Freezing one spin at a time: a lower bound for a C₁₄H₁₄ dication with one hexagon in the Hubbard model

The neutral parent is C₁₄H₁₄, with the SMILES C=CC=C1C(=C)C(C=C)=CC(=C)C1=C. Its 14 carbons, numbered in that order, have one π orbital each, and the 14 bonds are 1–2–3–4–5–6, 7–8–9, 10–11–12, 13–14, 4–13, 5–7, 7–10 and 11–13. The Hamiltonian is H = −t Σ hᵢⱼ + U Σ nᵢ↑nᵢ↓, where hᵢⱼ = Σσ (c†ᵢσ cⱼσ + h.c.) hops along a bond. Here t = 1 and U = 3, so energies are in units of t.

We bound E₀, the lowest energy of this finite lattice model with 12 π electrons, from below using only 14×14 matrices.

Bounds are rounded outwards (lower ones down, upper ones up), unless marked “about”. Gaps and percentages come from the printed numbers.

The Hückel levels are ±2.3969, ±1.7190, ±1.6418, ±1.2272, ±0.9126, ±0.3848 and ±0.3430, so 12 free electrons close a shell below a gap of 0.0418. Minimizing the one-body part and the interaction separately gives about −16.56. From above, the best determinant found, which breaks spin symmetry with |n↑ − n↓| up to 0.80, gives −9.609 and a matrix-product state of bond dimension 200 gives E₀ ≤ −11.061, a correlation energy of 1.452.

Every multiplet has a state with six electrons of each spin. Write H = H↑ + H↓, where H↑ has the up spins' one-body terms and half of the interaction. The down electrons don't move in H↑ (a Falicov–Kimball model), so its minimum is found by freezing them on six atoms, raising those by 1.5, and filling the lowest six levels. H↓ has the same minimum. There are 3,003 patterns, and all were bounded in interval arithmetic in 0.3 s. These are the lowest eight and the highest two. A bond is cut if just one of its ends holds a frozen electron.

frozen on | equivalent patterns | bonds cut | moving electrons there | energy ≥
{1, 3, 4, 6, 9, 14} | 1 | 7 | 0.91 | −6.1207
{1, 3, 6, 9, 10, 12} | 1 | 8 | 0.91 | −6.1014
{1, 3, 6, 7, 9, 14} | 1 | 9 | 0.92 | −6.0882
{4, 6, 7, 9, 12, 14} | 1 | 10 | 0.94 | −6.0721
{6, 7, 9, 10, 12, 14} | 1 | 7 | 0.97 | −6.0645
{1, 3, 6, 8, 10, 12} | 1 | 9 | 0.94 | −6.0615
{1, 3, 6, 9, 11, 14} | 1 | 9 | 0.94 | −6.0541
{2, 6, 7, 9, 12, 14} | 1 | 9 | 0.93 | −6.0521
{2, 4, 5, 7, 11, 13} | 1 | 9 | 1.51 | −5.0445
{4, 5, 7, 8, 11, 13} | 1 | 7 | 1.52 | −5.0173

With {1, 3, 4, 6, 9, 14} frozen, the filled levels are −2.176, −1.549, −1.072, −0.764, −0.448 and −0.111, and the next is 0.944. Before rounding, the filled levels add up to the table's first energy, so E₀ ≥ 2×(−6.1207) = −12.2414. That closes 79% of the distance from −16.56 to the upper bound and leaves 81% of the correlation energy.

Nothing yet makes the frozen and the moving electrons share one density, as the two spins do at Sᶻ = 0 in any multiplet. Adding Σ wᵢ(nᵢ↑ − nᵢ↓) to H↑ and subtracting it from H↓ leaves H unchanged, and keeps the halves mirror images. A moving electron now pays wᵢ and a frozen one −wᵢ. The table gives densities per spin and atom for the pattern above, each rounded on its own, and tuned values of w, with w₁ = 0.

atom | frozen | moving | trial state | w
1 | 1 | 0.13 | 0.43 | 0
2 | 0 | 0.71 | 0.45 | 0.11
3 | 1 | 0.17 | 0.40 | 0.05
4 | 1 | 0.22 | 0.41 | 0.1
5 | 0 | 0.67 | 0.44 | 0.14
6 | 1 | 0.12 | 0.42 | −0.02
7 | 0 | 0.46 | 0.41 | 0.12
8 | 0 | 0.71 | 0.46 | 0.11
9 | 1 | 0.16 | 0.45 | 0.01
10 | 0 | 0.65 | 0.42 | 0.06
11 | 0 | 0.48 | 0.43 | 0.14
12 | 0 | 0.73 | 0.42 | −0.02
13 | 0 | 0.67 | 0.44 | 0.12
14 | 1 | 0.12 | 0.42 | −0.01

lowest patterns now | bonds cut | filled levels' sum ≥ | Σw over the pattern | energy ≥
{1, 3, 4, 6, 11, 14} | 9 | −5.5511 | 0.26 | −5.8111
{2, 6, 7, 11, 12, 14} | 9 | −5.4896 | 0.32 | −5.8096
{5, 7, 9, 10, 12, 13} | 9 | −5.3786 | 0.43 | −5.8086
{4, 6, 7, 11, 12, 14} | 10 | −5.4980 | 0.31 | −5.8080
{2, 7, 9, 10, 12, 13} | 10 | −5.4080 | 0.4 | −5.8080
{2, 4, 7, 11, 12, 14} | 11 | −5.3678 | 0.44 | −5.8078

So E₀ ≥ 2×(−5.8111) = −11.6222, and the gap shrinks by 52%, to 39% of the correlation energy. For other U and electron numbers N the same steps give:

U | N | a lowest pattern at w = 0 | bonds cut | E₀ ≥ | with tuned w | E₀ ≤ (determinant)
−4 | 12 | {2, 5, 8, 10, 12, 13} | 13 | −32.773 | −32.582 | −30.110
0.5 | 12 | {6, 7, 9, 10, 12, 14} | 7 | −15.556 | −15.448 | −15.278
2 | 12 | {1, 3, 4, 6, 9, 14} | 7 | −13.291 | −12.859 | −11.658
4 | 12 | {1, 3, 4, 6, 9, 14} | 7 | −11.438 | −10.693 | −8.141
8 | 12 | {1, 3, 4, 6, 9, 14} | 7 | −9.608 | −8.716 | −5.490
16 | 12 | {1, 6, 9, 11, 12, 14} | 6 | −8.354 | −7.623 | −4.464
3 | 10 | {1, 6, 9, 12, 14} | 5 | −13.508 | −12.363 | −10.513
3 | 14 | {1, 3, 5, 8, 10, 12, 13} | 14 | −10.459 | −10.459 | −8.098